Ground-state bootstrap of a Kerr oscillator with one- and four-photon driving

A bosonic mode a has, with no cut-off on the number of quanta,
  H = a†²a² + 0.5(a† + a) − 0.25(a†⁴ + a⁴).
Bound its lowest eigenvalue E₀ on both sides.

Bounds, including derived ones, are rounded outwards (lower ones down, upper ones up). Widths and growth factors come from the printed numbers, and keep two significant digits.

Means are taken in a ground state, averaged over complex conjugation, so they are real. The equation of motion is
  [a, H] = −a†³ + 2a†a² + 0.5
For y(m, n) = ⟨a†ᵐaⁿ⟩, stationarity is the recursion
  n y(m + 3, n − 1) + 2(m − n) y(m + 1, n + 1) − m y(m − 1, n + 3) + 1.5n(n − 1) y(m + 2, n − 2) + (m − n)(m + n − 1) y(m, n) − 1.5m(m − 1) y(m − 2, n + 2) − 0.5n y(m, n − 1) + 0.5m y(m − 1, n) + n(n − 2)(n − 1) y(m + 1, n − 3) − m(m − 2)(m − 1) y(m − 3, n + 1) + 0.25n(n − 3)(n − 2)(n − 1) y(m, n − 4) − 0.25m(m − 3)(m − 2)(m − 1) y(m − 4, n) = 0
Some of its first cases, as ⟨[O, H]⟩ = 0, are
  O = a: −⟨a³⟩ + 2⟨a†a²⟩ + 0.5 = 0
  O = a²: 2⟨a†a³⟩ − ⟨a²⟩ + ⟨a⟩ = 0
  O = a†a²: ⟨a⁵⟩ − 2⟨a†a⁴⟩ + 2⟨a†²a³⟩ − 3⟨a³⟩ + 2⟨a†a²⟩ − 0.5⟨a²⟩ + ⟨a†a⟩ = 0
  O = a³: 6⟨a†a⁴⟩ − 3⟨a†²a³⟩ + 6⟨a³⟩ − 9⟨a†a²⟩ + 1.5⟨a²⟩ − 6⟨a⟩ = 0
No operator lowers the ground energy, so ⟨O†[H, O]⟩ ≥ 0:
  O = a: ⟨a⁴⟩ − 2⟨a†²a²⟩ − 0.5⟨a⟩ ≥ 0
  O = a†: −⟨a⁴⟩ + 2⟨a†²a²⟩ + 4⟨a†a⟩ + 0.5⟨a⟩ ≥ 0
  O = a†a: 4⟨a⁴⟩ − 0.5⟨a⟩ ≥ 0
  O = a²: 2⟨a†a⁵⟩ − 4⟨a†³a³⟩ + 3⟨a⁴⟩ − 2⟨a†²a²⟩ − ⟨a†a²⟩ ≥ 0
  O = a†²: −2⟨a†a⁵⟩ + 4⟨a†³a³⟩ − 7⟨a⁴⟩ + 26⟨a†²a²⟩ + ⟨a†a²⟩ + 32⟨a†a⟩ + 2⟨a⟩ + 4 ≥ 0

For a short certificate, H equals −1.21 + v†Gv, where the positive pivots of G's Gaussian elimination show that it is a sum of squares:
  v = (a², a†a, a†², a, a†, 1), G = [0.7557, 0.0553, −0.25, 0.193, 0.0225, −0.073; 0.0553, 0.152, −0.0553, −0.1494, −0.0495, −0.387; −0.25, −0.0553, 0.0923, −0.0225, 0.0059, 0.12; 0.193, −0.1494, −0.0225, 0.2328, 0.0636, 0.406; 0.0225, −0.0495, 0.0059, 0.0636, 0.02, 0.1317; −0.073, −0.387, 0.12, 0.406, 0.1317, 1.0054], pivots ≈ 0.76, 0.15, 3.4×10⁻⁴, 0.0022, 5.9×10⁻⁴, 0.010
So E₀ ≥ −1.21.

By themselves, squares O†O with O above degree 2 add nothing, since their leading terms can't cancel. They count in the rows that impose both ⟨O†O⟩ ≥ 0 and ⟨O†[H, O]⟩ ≥ 0. The table has the least and greatest ⟨H⟩ that the constraints allow, for all O up to a degree, from exactly checked semidefinite duals. The width between them is relative to 0.418, the best upper bound's gain over the best coherent state, whose energy is about −0.595.

constraints | free moments | lower | upper | width | seconds
squares only | 8 | −1.196 | none | — | 0.02
both, degree 2 | 9 | −1.196 | 0.483 | 4.0 | 0.03
both, degree 3 | 12 | −1.045 | −0.187 | 2.1 | 0.07
both, degree 4 | 15 | −1.012758 | −1.0096 | 0.0076 | 0.1
both, degree 5 | 18 | −1.012680469 | −1.0126792 | 3.0×10⁻⁶ | 0.2
both, degree 6 | 21 | −1.012680457 | −1.012680456 | 2.4×10⁻⁹ | 0.5

A trial state with 70 oscillator states gives E₀ ≤ −1.012680456. With constraints left out at degree 4, each bound's distance from the opposite end of the best interval, [−1.012680457, −1.012680456], grows by the factor in brackets:

restriction | lower | upper
O above degree 2 only annihilates | −1.172 (×2100) | 0.329 (×440)
O above degree 2 has at most one creation operator | −1.108 (×1200) | 0.300 (×430)
⟨O†[H, O]⟩ ≥ 0 only to degree 3, stationarity kept | −1.01291 (×3.0) | −1.0067 (×1.9)
⟨O†O⟩ only to degree 3 | −1.030 (×220) | −0.229 (×250)

With ⟨H⟩ at most the trial state's energy, the constraints bound other means, beside uncertified values.

mean of | certified at degree 4 | an optimum with squares only
a†a | [0.97552, 0.97604] | 1.43
a†²a² | [0.82588, 0.82633] | 1.26
a† + a | [−1.63652, −1.63585] | −1.70
a†² + a² | [0.99146, 0.99230] | 0.70

The best coherent state, rounded to a = −0.8, gives E₀ ≤ −0.595. On the Fock states |0⟩, |1⟩, |2⟩, |4⟩, |5⟩,
  H = [0, 0.5, 0, −0.5√6, 0; 0.5, 0, 0.5√2, 0, −0.5√30; 0, 0.5√2, 2, 0, 0; −0.5√6, 0, 0, 12, 0.5√5; 0, −0.5√30, 0, 0.5√5, 20],
and the vector (−0.67, 1, −0.25, −0.08, 0.14) gives E₀ ≤ −0.87. The ratio ⟨a†²a²⟩/⟨a†a⟩² is in [0.8669, 0.8684], so the number distribution is narrower than Poisson's.